Casimir bounds for Cr₁₅ as a ring of 5 linked triangles

All 15 sites are Cr³⁺ (s = 3/2). H = Σ J Sᵢ·Sⱼ over 20 bonds (model values, cm⁻¹):
J = 10 on 1–15, 3–4, 6–7, 9–10, 12–13
J = 8 on 1–2, 1–3, 2–3, 4–5, 4–6, 5–6, 7–8, 7–9, 8–9, 10–11, 10–12, 11–12, 13–14, 13–15, 14–15
Bound E₀, the lowest of its 1.1×10⁹ energies, by splitting H into solvable pieces.

Bounds are rounded outwards (lower ones down, upper ones up). Gaps, the slack and its shares come from the printed numbers.

If H is a sum of pieces, E₀ is at least the sum of their lowest eigenvalues. S(A) sums the spins on the sites A, so S(A)² = Σ s(s+1) + 2Σ Sᵢ·Sⱼ. Two such spins of sizes a and b, coupled to c (written a ⊗ b → c), have S(A)·S(B) = [c(c+1) − a(a+1) − b(b+1)]/2. Images are under the 10 symmetries generated by (1 3)(4 15)(5 14)(6 13)(7 12)(8 11)(9 10) and (1 4 7 10 13)(2 5 8 11 14)(3 6 9 12 15).

Minimizing each bond, E₀ ≥ −15×8×(3/2)×(3/2 + 1) − 5×10×(3/2)×(3/2 + 1) = −637.5. That would need S₁·S(2,3,15) = −3×3.75 = −11.25, below its minimum −8.25.

A star is a site with some of its neighbours. A linear program shares the couplings among stars:
  4 S₁·S(2,3,15) ≥ −4×(3/2)×(9/2 + 1) = −33 [10 images]
  S₁·S(2,15) ≥ −(3/2)×(3 + 1) = −6 [10 images]
  3 S₂·S(1,3) ≥ −3×(3/2)×(3 + 1) = −18; likewise S₅·S(4,6), S₈·S(7,9), S₁₁·S(10,12) and S₁₄·S(13,15)
Pairs in several pieces get their full J: 4 + 3 + 1 = 8 on 1–2; 2×4 = 8 on 1–3; 2×4 + 2×1 = 10 on 1–15 (and pairs equivalent by symmetry). So E₀ ≥ −10×33 − 10×6 − 5×18 = −480. No weights do better: ⟨Sᵢ·Sⱼ⟩ = −3 on 1–2, 1–15, 2–3, 3–4, 4–5, 5–6, 6–7, 7–8, 8–9, 9–10, 10–11, 11–12, 12–13, 13–14, 14–15; −2.25 on 1–3, 4–6, 7–9, 10–12, 13–15 obeys all such inequalities at this energy. But it makes S(1,2,3)² = 11.25 + 2×(−2×3 − 2.25) = −5.25, below its minimum 0.75.

Adding triangles:
  4 S(1,2,3)² ≥ 4×(1/2)×(3/2) = 3; likewise S(4,5,6)², S(7,8,9)², S(10,11,12)² and S(13,14,15)²
  10 S₁·S₁₅ ≥ −10×(3/2)×(3/2 + 1) = −37.5; likewise S₃·S₄, S₆·S₇, S₉·S₁₀ and S₁₂·S₁₃
Subtract the squares' s(s+1) terms, 60×3.75 = 225. So E₀ ≥ 5×3 − 5×37.5 − 225 = −397.5.

S(A)², S(B)² and S(A)·S(B) commute, so mixed pieces are solvable too, bonded or not:
  −0.6 S(1,2,3)·S(4,5,6) + 0.3 S(1,2,3)² + 0.3 S(4,5,6)² is least at 1/2 ⊗ 1/2 → 1: −0.6×0.25 + 0.3×0.75 + 0.3×0.75 = 0.3 [5 images]
  −1.3 S(1,15)·S(2,3,13,14) + 0.9 S(1,15)² + 0.3 S(2,3,13,14)² is least at 3 ⊗ 6 → 9: −1.3×18 + 0.9×12 + 0.3×42 = 0 [5 images]
  4.4 S₁·S(2,3,15) + 0.95 S(2,3,15)² is least at 3/2 ⊗ 5/2 → 1: 4.4×(−5.25) + 0.95×8.75 = −14.7875 [10 images]
  1.2 S₂·S(1,3) + 0.3 S(1,3)² is least at 3/2 ⊗ 3 → 3/2: 1.2×(−6) + 0.3×12 = −3.6 [5 images]
Pairs in several pieces get their full J: 4.4 + 1.9 + 1.2 + 3×0.6 − 1.3 = 8 on 1–2; 2×4.4 + 3×0.6 − 2×1.3 = 8 on 1–3; 1.9 − 0.6 − 1.3 = 0 on 1–4, 1–14; 0.6 − 0.6 = 0 on 1–5, 1–6, 2–5; 2×4.4 + 1.8 − 0.6 = 10 on 1–15 (and pairs equivalent by symmetry). Subtract the squares' s(s+1) terms, 55.5×3.75 = 208.125. So E₀ ≥ 5×0.3 − 10×14.7875 − 5×3.6 − 208.125 = −372.5.

Any state's mean energy bounds E₀ from above. A collinear state with 3, 6, 9, 12, 15 down frustrates 1–2, 4–5, 7–8, 10–11, 13–14 and gives −5×22.5 − 10×18 + 5×18 = −202.5. In a coupled state Sᵢ acts as gᵢS(A) (projection theorem), with g = 1 at first. Joining A to B adds the energy K times the product S(A)·S(B), where K = Σ J gᵢgⱼ over the bonds between them:
  Align S(1,14) to 3: g = 1/2.
  Align S(9,11) to 3: g = 1/2.
  S₁₂ with S₁₃, 3/2 ⊗ 3/2 → 0: product (0 − 3.75 − 3.75)/2 = −3.75, K = 10, energy −37.5.
  S(9,11) with S₁₀, 3 ⊗ 3/2 → 3/2: product (3.75 − 12 − 3.75)/2 = −6, K = 10×(1/2) + 8×(1/2) = 9, energy −54; g scales by (12 − 6)/3.75 = 8/5 and −3/5.
  S₈ with S(9,10,11), 3/2 ⊗ 3/2 → 1: product (2 − 3.75 − 3.75)/2 = −2.75, K = 8×(4/5) = 6.4, energy −17.6; g scales by 1/2 and 1/2.
  S₆ with S(8,9,10,11), 3/2 ⊗ 1 → 5/2: product (8.75 − 3.75 − 2)/2 = 1.5, K = 0, energy 0; g scales by (3.75 + 1.5)/8.75 = 3/5 and 2/5.
  S(6,8,9,10,11) with S₇, 5/2 ⊗ 3/2 → 1: product (2 − 8.75 − 3.75)/2 = −5.25, K = 10×(3/5) + 8×(1/5) + 8×(4/25) = 8.88, energy −46.62; g scales by (8.75 − 5.25)/2 = 7/4 and −3/4.
  S₅ with S(6…11), 3/2 ⊗ 1 → 3/2: product (3.75 − 3.75 − 2)/2 = −1, K = 8×(21/20) = 8.4, energy −8.4; g scales by (3.75 − 1)/3.75 = 11/15 and 4/15.
  S₃ with S(5…11), 3/2 ⊗ 3/2 → 3: product (12 − 3.75 − 3.75)/2 = 2.25, K = 0, energy 0; g scales by 1/2 and 1/2.
  S(1,14) with S₁₅, 3 ⊗ 3/2 → 3/2: product (3.75 − 12 − 3.75)/2 = −6, K = 10×(1/2) + 8×(1/2) = 9, energy −54; g scales by (12 − 6)/3.75 = 8/5 and −3/5.
  S(3,5…11) with S₄, 3 ⊗ 3/2 → 3/2: product (3.75 − 12 − 3.75)/2 = −6, K = 10×(1/2) + 8×(11/30) + 8×(7/50) = 679/75, energy −54.32; g scales by (12 − 6)/3.75 = 8/5 and −3/5.
  S(1,14,15) with S(3…11), 3/2 ⊗ 3/2 → 2: product (6 − 3.75 − 3.75)/2 = −0.75, K = 8×(4/5)×(4/5) = 5.12, energy −3.84; g scales by 1/2 and 1/2.
  S(1,3…11,14,15) with S₂, 2 ⊗ 3/2 → 1/2: product (0.75 − 6 − 3.75)/2 = −4.5, K = 2×8×(2/5) = 6.4, energy −28.8.
So E₀ ≤ −37.5 − 2×54 − 17.6 − 46.62 − 8.4 − 54.32 − 3.84 − 28.8 = −305.08, with S = 1/2 carried by S(1…11,14,15).

method | certified E₀ | relative gap to −324.62
20 bonds | ≥ −637.50 | 96.4%
+ 45 stars | ≥ −480.00 | 48%
+ 5 triangles | ≥ −397.50 | 22%
25 pieces as above | ≥ −372.50 | 15%
best mixed pieces found on pairs, ≤ 6 connected sites, stars or bicliques (0.1 s) | ≥ −371.83 | 15%
SDP, ⟨O†O⟩ ≥ 0 for O linear in the spins (14 moments, <0.1 s) | ≥ −412.51 | 27%
SDP, O quadratic (609 moments, 1 s) | ≥ −334.24 | 3.0%
collinear | ≤ −202.50 | 38%
coupled | ≤ −305.08 | 6.0%
matrix-product state (80 multiplets kept, S = 1/2, 5 s) | ≤ −324.62 | 0

Uncertified ⟨Sᵢ·Sⱼ⟩, averaged over images, in the matrix-product state (coupled state in brackets): −1.88 (−1.61) on 1–2, −0.62 (−0.43) on 1–3, −2.98 (−3.18) on 1–15. The last split's slack, −324.62 + 372.5 = 47.88, divides among its pieces by how far their means in that state (from unrounded correlations) exceed their minima:
piece | mean | minimum | share with images
−1.3 S(1,15)·S(2,3,13,14) + 0.9 S(1,15)² + 0.3 S(2,3,13,14)² | 4.56 | 0 | 48%
4.4 S₁·S(2,3,15) + 0.95 S(2,3,15)² | −13.65 | −14.7875 | 24%
−0.6 S(1,2,3)·S(4,5,6) + 0.3 S(1,2,3)² + 0.3 S(4,5,6)² | 2.08 | 0.3 | 19%
1.2 S₂·S(1,3) + 0.3 S(1,3)² | −2.64 | −3.6 | 10%
Rounding makes the shares total 101%.